Is there a gap in a qutrit chain with the move 02 ↔ 11?

Each site of an infinite chain has the states |0⟩, |1⟩, |2⟩, and H = Σhᵢ, where hᵢ acts on 2 consecutive sites as P₁ + P₂, with orthogonal projectors on
P₁: 3|02⟩ − |11⟩
P₂: |21⟩
Bound Δ, the infimum of the positive spectrum over all finite defects and domain walls between zero-energy states.

All bounds are rounded outwards (lower ones down, upper ones up). The percentage width comes from the printed bounds.

The moves conserve the count N(1) + 2N(2). Up to period 3, the repeating patterns on which no term acts are 0, 2, 01, 001 and 012.

Upper bounds. H maps a finite defect in such patterns only to other shapes and positions of it, and any positive level among these is at least Δ. A search of thousands of defects for low levels gave these examples:
- …000 222… and …000 11 222… form a closed class, which stays in place. On it 10H = [[9,−3], [−3,1]]. Here there is 1 zero mode, and the next level is 1.
- …222 0 222… and …222 11 222… form a closed class, which stays in place. On it 10H = [[9,−3], [−3,11]]. Here the lowest level is (10 − √10)/10 ≤ 0.6838.
- …000 21 000…, …000 111 000… and …000 102 000… form a closed class, which stays in place. On it 10H = [[19,−3,0], [−3,2,−3], [0,−3,9]]. Here the lowest level is (10 − √91)/10 ≤ 0.0460608.

On 3 sites, h₁+h₂ splits the strings on which it acts into connected classes:
002 011 (and 2 more with this spectrum): [[9,−3], [−3,1]]/10, eigenvalues 0, 1
021 102 111: [[19,0,−3], [0,9,−3], [−3,−3,2]]/10, characteristic polynomial (x − 1)(100x² − 200x + 9), eigenvalues (10 − √91)/10, 1, (10 + √91)/10
121 (and 3 more with this spectrum): 1
202 211: [[9,−3], [−3,11]]/10, characteristic polynomial 10x² − 20x + 9, eigenvalues (10 − √10)/10, (10 + √10)/10

A short certificate, checked exactly, is M = 0.25{h₁,h₂} + 0.58{h₂,h₃} + 0.17{h₃,h₄} + 1.1{h₁,h₃} − 0.1{h₂,h₄} + {h₁,h₄} + ΣᵢΣ_P aᵢ(P) Pᵢ ≥ 0, where h = ΣP:
projector | a₁, a₂, a₃, a₄ | 1 − Σa
P₁ | 0.227, 0.556, 0.185, 0.016 | 0.016
P₂ | 0.012, 0.25, 0.565, 0.157 | 0.016
The anticommutators have total weight 1 at each distance up to 3, as in H², and farther terms commute and have products ≥ 0. So the translates of M add up to at most H² − 0.016H, and Δ ≥ 0.016.

Lower bounds. Let εₘ be the least nonzero level of m consecutive terms with open ends. Terms more than 1 apart commute, so their products are ≥ 0, and ‖h‖ ≤ 1. Squaring the block and adding its translates, as Knabe did, then gives Δ ≥ (mεₘ − 1)/(m − 1), which no length below makes positive. More flexibly, a semidefinite program makes Σᵢⱼhᵢhⱼ/(m − |i − j|) − γΣhᵢ/m + Y⊗1 − 1⊗Y ≥ 0 on the block, where Y acts on the excited states of m − 1 terms, within each class of strings that they connect. Over all translates Y cancels and only distant products are missing, so H² ≥ γH and Δ ≥ γ.
m | largest matrix | εₘ ≥ | in the class of | unknowns in Y | γ | seconds
2 | 3 | 0.0460 | 021 | 2 | fails (≈ −0.28) | 0.02
3 | 5 | 0.0460 | 0021 | 16 | 0.0460607 | 0.1
4 | 8 | 0.0460 | 00021 | – | not run | 0.03
5 | 13 | 0.0460 | 000021 | – | not run | 0.09
6 | 21 | 0.0460 | 0000021 | – | not run | 0.2
7 | 34 | 0.0460 | 00000021 | – | not run | 0.6

What mattered at m = 3. Each version of that inequality is limited by a worst block state (uncertified), whose products at distance 0, 1, … add up to about the best γ, in units of its energy. With Y = 0 it has 33, 50, 17% of its energy on successive terms (averaged over degenerate states), whereas Y forces equal shares.
version | % of its energy in the leading parts of h | products by distance | γ
Y = 0 | P₁: 51, P₂: 49 | 1.000, −1.431, ≈0 | none
no products beyond distance 1 | P₁: 51, P₂: 49 | 1.0000, −0.9539 | 0.0460607
full | P₁: 51, P₂: 49 | 1.0000, −0.9539, ≈0 | 0.0460607

So 0.0460607 ≤ Δ ≤ 0.0460608, a width of under 0.001% of the upper bound.